Lower bounds from spin-reflection positivity for a truncated tetrahedron in the attractive Hubbard model

The 12 sites have one orbital each, and the 18 bonds are 1–2–…–12, 1–3, 1–10, 2–7, 4–12, 5–12, 6–8 and 9–11. The Hamiltonian is H = −t Σ hᵢⱼ + U Σ nᵢ↑nᵢ↓, where hᵢⱼ = Σσ (c†ᵢσ cⱼσ + h.c.) hops along a bond. Here t = 1 and U = −8, so energies are in units of t.

E(N) is the lowest energy of this finite lattice model with N electrons. We certify E(12) and its even neighbours.

Bounds are rounded outwards (lower ones down, upper ones up), unless marked ≈. Differences and percentages come from the printed numbers, and errors marked < are rounded up.

Every multiplet of 12 electrons has a state with six of each spin. Its amplitudes form a 924×924 matrix W, indexed by the up and down occupations a and b. H acts as L(W) = TW + WT + D∘W, where T is the one-body operator for six spinless fermions, ∘ multiplies entries and D(a, b) = −8a·b. So D is minus a Gram matrix.

Replacing a Hermitian W by |W| can't raise that term and changes no other, so some lowest state has W₀ ⪰ 0 (Lieb). If W ≻ 0 and L(W) ⪰ eW, then E(12) tr(W₀W) = tr(W₀L(W)) ≥ e tr(W₀W). This matrix form of Barta's bound needs only 924×924 factorizations for 853,776 amplitudes. The one-electron levels are −3, −2 (three times), 0 (twice), 1 (three times) and 2 (three times). W = 1 has L(W) = 2T − 48, so the lowest six give e ≈ 2×(−9.000) − 48 = −66.000. The best determinant found gives −51.48722 and a converged Lanczos vector −53.27843. Errors below are measured from the latter, as shares of the correlation energy between the two, 1.79121.

The matrix exp(−βT) is a number-projected BCS state, and multiplying its entries by exp(−gD), a Gutzwiller factor, keeps it positive. With tr W² = 1 and δ = 10⁻⁷ added to the diagonal, the largest e and the Rayleigh quotient bracket E(12) (a dash is below −200):

β | g = 0 | g = 0.05 | g = 0.1 | g = 0.2 | g = 0.3
0.1 | [−60.0, −51.0] | [−61.7, −50.2] | [−63.0, −49.6] | [−65, −48.7] | [−66, −48.3]
0.2 | [−55.6, −52.51] | [−58.2, −51.7] | [−60.4, −50.8] | [−63.2, −49.4] | [−65, −48.6]
0.3 | [−69, −52.60] | [−55.6, −52.61] | [−58.2, −51.8] | [−61.9, −50.0] | [−64, −48.9]
0.5 | [−134, −50.8] | [−64, −52.80] | [−55.1, −52.84] | [−59.8, −51.0] | [−62.8, −49.5]
1 | [–, −46.2] | [−92, −50.8] | [−59.9, −52.81] | [−57.1, −52.1] | [−60.8, −50.2]
2 | [–, −43.2] | [−112, −48.4] | [−73, −51.4] | [−64, −52.2] | [−63.2, −50.5]

The best lower bound here, at β = 0.5 and g = 0.1, errs by 102%, and the best upper bound, at the same point, by 24%. Lanczos vectors grown from W = 1 needn't be positive, so δ is tuned for their lower bounds.

steps | least eigenvalue of W | δ | E(12) ≥ | error | E(12) ≤ | error
4 | −0.007 | 0.03 | −56.47 | 178% | −52.735 | 30%
8 | −0.002 | 0.01 | −55.37 | 117% | −53.182 | 5.4%
12 | −0.002 | 0.01 | −56.04 | 154% | −53.261 | 0.97%
16 | 7×10⁻⁴ | 0.001 | −53.87 | 33% | −53.2763 | 0.12%
24 | 2×10⁻⁴ | 3×10⁻⁴ | −53.53 | 14% | −53.27838 | 0.0028%
32 | 3×10⁻⁴ | 3×10⁻⁵ | −53.295 | 0.93% | −53.27843 | <0.0006%

After 101 Lanczos steps, W's eigenvalues begin 0.298, 0.207, 0.207, 0.207 and 0.166. With δ = 10⁻⁹ it proves −53.27844 ≤ E(12) ≤ −53.27843, in 6.3 s. Other sectors go the same way.

N | size of W | free electrons | E(N) ≥ | E(N) ≤ | E(N) − E(N − 2)
6 | 220 | −14.000 | −28.3198 | −28.3197 | –
8 | 495 | −18.000 | −37.3367 | −37.3366 | [−9.0170, −9.0168]
10 | 792 | −18.000 | −45.4085 | −45.4084 | [−8.0719, −8.0717]
12 | 924 | −18.000 | −53.2785 | −53.2784 | [−7.8701, −7.8699]
14 | 792 | −16.000 | −60.8833 | −60.8832 | [−7.6049, −7.6047]
16 | 495 | −14.000 | −68.2255 | −68.2254 | [−7.3423, −7.3421]

So at N = 12 the next pair costs 0.2650 to 0.2654 more than the last, against 2.000 for free electrons.